Casimir bounds for a Heisenberg magnet on a graph of twelve sites and twelve bonds

Site i has spin sᵢ and spin vector Sᵢ (ħ = 1). Enclose the lowest eigenvalue E₀ of
  (a) H = S₁·S₂ + 3S₂·S₃ + 2S₃·S₄ + 2S₃·S₅ + S₄·S₆ + 3S₅·S₇ + 3S₆·S₈ + 3S₆·S₉ + S₇·S₉ + S₇·S₁₀ + 2S₈·S₁₁ + 3S₁₀·S₁₂, with all spins 1
  (b) H = S₁·S₂ + S₂·S₃ + S₃·S₄ + S₃·S₅ + S₄·S₆ + S₅·S₇ + S₆·S₈ + S₆·S₉ + S₇·S₉ + S₇·S₁₀ + S₈·S₁₁ + S₁₀·S₁₂, with spin 1/2 on sites 1, 2, 4, 5, 8, 9, 10, 11 and 12; 5/2 on sites 3, 6 and 7
  (c) H = 2S₁·S₂ + 2S₂·S₃ + 2S₃·S₄ + S₃·S₅ + 2S₄·S₆ + 2S₅·S₇ + 2S₆·S₈ + S₆·S₉ + 2S₇·S₉ + S₇·S₁₀ + 2S₈·S₁₁ + 2S₁₀·S₁₂, with spin 1/2 on sites 1, 11 and 12; 5/2 on sites 2, 3, 4, 5, 6, 7, 8, 9 and 10

Bounds are rounded outwards (lower ones down, upper ones up). Percentages come from the rounded numbers as printed.

(a) Giving each term its own lowest eigenvalue, E₀ ≥ −50. Larger blocks can do better, and the addition of angular momenta solves some of them.

If the spins of two groups of sites add up to p ≥ q, the scalar product of their spin vectors is at least −q(p + 1). Allowing stars (a site with some of its neighbours), write H as the sum of the left sides in
  2S₅·S₇ ≥ −2·1·2 = −4
  2S₈·S₁₁ ≥ −4
  3S₁₀·S₁₂ ≥ −3·1·2 = −6
  S₂·(S₁ + S₃) ≥ −1·3 = −3
  2S₃·(S₂ + S₄ + S₅) ≥ −2·1·4 = −8
  2S₆·(S₈ + S₉) ≥ −2·1·3 = −6
  S₆·(S₄ + S₈ + S₉) ≥ −1·4 = −4
  S₇·(S₅ + S₉ + S₁₀) ≥ −4
The shared terms add up: 2 + 1 = 3 for S₅·S₇, S₆·S₈, S₆·S₉; 1 + 2 = 3 for S₂·S₃. So E₀ ≥ −39.

For an upper bound, take the state with
  S₁ + S₃ (spin 2) and S₂ + S₄ (spin 2) coupled to spin 0, with scalar product −6
  S₈ + S₉ (spin 2) and S₆ + S₁₁ (spin 2) coupled to spin 0, with scalar product −6
  the singlets S₁₀·S₁₂ = S₅·S₇ = −2
In a group of sites at its largest spin p, Sᵢ acts as sᵢ/p times the group's spin, and an inner bond gives sᵢsⱼ. A bond between separate factors of the state gives ⟨Sᵢᶻ⟩⟨Sⱼᶻ⟩. This gives ⟨H⟩ = −3/2 + 3·(−3/2) + 2·(−3/2) + 3·(−2) + 3·(−3/2) + 3·(−3/2) + 2·(−3/2) + 3·(−2) = −33.

Hence −39 ≤ E₀ ≤ −33, a gap of 18% of the trial energy's depth below the spectrum's mean (at 0).

(b) Term by term, E₀ ≥ −18.

Allowing stars, write H as the sum of the left sides in
  S₂·(S₁ + S₃) ≥ −(1/2)·4 = −2
  S₄·(S₃ + S₆) ≥ −(1/2)·6 = −3
  S₅·(S₃ + S₇) ≥ −3
  S₈·(S₆ + S₁₁) ≥ −2
  S₉·(S₆ + S₇) ≥ −3
  S₁₀·(S₇ + S₁₂) ≥ −2
So E₀ ≥ −15.

For an upper bound, take the state with
  S₁ + S₃ (spin 3) and S₂ + S₄ (spin 1) coupled to spin 2 up, with scalar product −4 and ⟨S₁ᶻ⟩ = 4/9, ⟨S₂ᶻ⟩ = ⟨S₄ᶻ⟩ = −1/3, ⟨S₃ᶻ⟩ = 20/9
  S₆ + S₁₁ (spin 3) and S₈ + S₉ (spin 1) coupled to spin 2 up, with scalar product −4 and ⟨S₆ᶻ⟩ = 20/9, ⟨S₈ᶻ⟩ = ⟨S₉ᶻ⟩ = −1/3, ⟨S₁₁ᶻ⟩ = 4/9
  S₇ + S₁₂ (spin 3) and S₅ + S₁₀ (spin 1) coupled to spin 2 up, with scalar product −4 and ⟨S₅ᶻ⟩ = ⟨S₁₀ᶻ⟩ = −1/3, ⟨S₇ᶻ⟩ = 20/9, ⟨S₁₂ᶻ⟩ = 4/9
The moments follow from a rule: if spins p and q are coupled to total spin S with Sᶻ = S, the first has the mean z component [S(S+1) + p(p+1) − q(q+1)]/(2S + 2). This gives ⟨H⟩ = −1/3 − 5/3 − 5/3 + (20/9)·(−1/3) + (−1/3)·(20/9) − 5/3 − 5/3 − 5/3 + (20/9)·(−1/3) − 5/3 − 1/3 − 1/3 = −119/9 ≤ −13.2222.

Hence −15 ≤ E₀ ≤ −13.2222, a gap of 13% of the trial energy's depth below the spectrum's mean (at 0).

(c) Term by term, E₀ ≥ −567/4.

Allowing stars, write H as the sum of the left sides in
  2S₁·S₂ ≥ −2·(1/2)·(7/2) = −7/2
  2S₈·S₁₁ ≥ −7/2
  2S₁₀·S₁₂ ≥ −7/2
  S₃·(S₂ + S₄) ≥ −(5/2)·6 = −15
  S₃·(S₂ + S₄ + S₅) ≥ −(5/2)·(17/2) = −85/4
  S₆·(S₄ + S₈) ≥ −15
  S₆·(S₄ + S₈ + S₉) ≥ −85/4
  S₇·(S₅ + S₉) ≥ −15
  S₇·(S₅ + S₉ + S₁₀) ≥ −85/4
Here 1 + 1 = 2 for S₂·S₃, S₃·S₄, S₄·S₆, S₆·S₈, S₅·S₇, S₇·S₉. So E₀ ≥ −477/4 = −119.25.

For an upper bound, take the state with
  S₁ + S₃ (spin 3) and S₂ + S₄ (spin 5) coupled to spin 2 up, with scalar product −18 and ⟨S₁ᶻ⟩ = −1/3, ⟨S₂ᶻ⟩ = ⟨S₄ᶻ⟩ = 2, ⟨S₃ᶻ⟩ = −5/3
  S₁₁ and S₈ coupled to spin 2 up, with scalar product −7/4 and ⟨S₈ᶻ⟩ = 7/3, ⟨S₁₁ᶻ⟩ = −1/3
  S₁₂ and S₁₀ coupled to spin 2 up, with scalar product −7/4 and ⟨S₁₀ᶻ⟩ = 7/3, ⟨S₁₂ᶻ⟩ = −1/3
  S₇ and S₅ + S₉ (spin 5) coupled to spin 5/2 up, with scalar product −15 and ⟨S₅ᶻ⟩ = ⟨S₉ᶻ⟩ = 15/7, ⟨S₇ᶻ⟩ = −25/14
  S₆ᶻ = −5/2
This gives ⟨H⟩ = 2·(−3/2) + 2·(−15/2) + 2·(−15/2) + (−5/3)·(15/7) + 2·2·(−5/2) + 2·(−15/2) + 2·(−5/2)·(7/3) + (−5/2)·(15/7) + 2·(−15/2) + (−25/14)·(7/3) + 2·(−7/4) + 2·(−7/4) = −2200/21 ≤ −104.7619.

Hence −119.25 ≤ E₀ ≤ −104.7619, a gap of 14% of the trial energy's depth below the spectrum's mean (at 0).